Exactly solvable pieces for the spin-2 Heisenberg model on the doubly decorated triangular lattice, J = (1/2, −1)

Spins 2 sit on the infinite triangular lattice with two extra sites in a row on every bond. Its 2D cell has seven sites (A, B1 to B6), and B2(−1,0) is B2 shifted by (−1,0) cells. Each cell's nine bonds form two symmetry classes:
class 1, J₁ = 1/2: A–B1, A–B2, A–B3, A–B4, A–B5, A–B6 (making six-arm stars)
class 2, J₂ = −1: B1–B2(−1,0), B3–B5(0,1), B4–B6(−1,1) (making dimers)
H = Σ J Sᵢ·Sⱼ counts each bond once, with ħ = 1. Bound the ground-state energy per site, e.

Decimal bounds are rounded outwards (lower ones down, upper ones up). Gaps and percentages come from the printed numbers.

Let cₖ be the mean of ⟨S·S⟩ over class k. The classes have 6/7 and 3/7 bonds per site, so e = (3/7)c₁ − (3/7)c₂. An operator inequality on a small piece, averaged over its symmetry copies, constrains c₁ and c₂ in any state. Minimizing e under such constraints gives a lower bound. A piece's sites are numbered as listed, and a sum of spins shares its letter with its quantum number.

Single bonds allow −6 ≤ c₁, c₂ ≤ 4, so e ≥ −30/7, with the optimum c = (−6, 4).

Stars.
(a) On the six-arm star {A, B1, B2, B3, B4, B5, B6}, K = S₂+…+S₇ and T = S₁+K give S₁·K = (1/2)T(T+1) − (1/2)K(K+1) − 3, with minimum −26 at (K, T) = (12, 10) (next −24 at (11, 9), then −22 at (10, 8)). Its six bonds of class 1 give 6c₁ ≥ −26, which the last optimum's −36 violates.
By c₂ ≤ 4 and (a), e = (3/7)(−c₂) + (1/14)(6c₁) ≥ −12/7 − 13/7 = −25/7, now at c = (−13/3, 4).

Trial states give upper bounds.
Put B1, B2, B3, B4, B5 and B6 down and A up in every cell. Then 6 of 6 and 0 of 3 bonds are antiparallel, so c = (−4, 4) and e ≤ −24/7 < −3.4285.
On each antiparallel bond, with i up and j down, now apply exp(−2iθ SˣᵢSʸⱼ), and write s = sin θ, u = cos θ. These gates commute, and a partner of spin S shortens a site's mean spin by u^(2S). Summing 2S over a site's partners gives m = 24 (A) and 4 (B1, B2, B3, B4, B5, B6). With g = uᵐ⁻¹, a gated bond's ⟨S·S⟩ is multiplied by gᵢgⱼ + s(gᵢ + gⱼ), and any other's by u^(2S) for each partner that its ends don't share:
  c₁ = −4u²⁶ − 4su³ − 4su²³
  c₂ = 4u⁸
At s = 0.06, c ≈ (−4.2857, 3.9427) and e ≤ −3.5264.

Each row keeps the pieces above it, except in the last column. Gaps run from the exact fractions above to the −3.5264 of the gated state, relative to its magnitude.
pieces added | inequalities kept for these pieces (the strongest for each left side) | e ≥ | gap | e ≥ from these and single bonds
single bonds | 4 | −4.2858 | 22% | −4.2858
stars | 2 | −3.5715 | 1.3% | −3.5715
Of the inequalities kept in all rows together, one isn't printed above, as no bound in the table needs it.

So −3.5715 ≤ e ≤ −3.5264. The gated state leaves slack 0.0573 in c₂ ≤ 4 and 0.2858 in (a). Multiplied by 3/7 and 1/14, that is 54% and 45% of the gap of 0.0451 (99% in all, owing to rounding). With e ≤ −3.5264, the inequalities above force −4.334 ≤ c₁ ≤ −4.228; c₂ ≥ 3.894. Separable pairs have c₁ ≥ −4, so there are entangled bonds in class 1.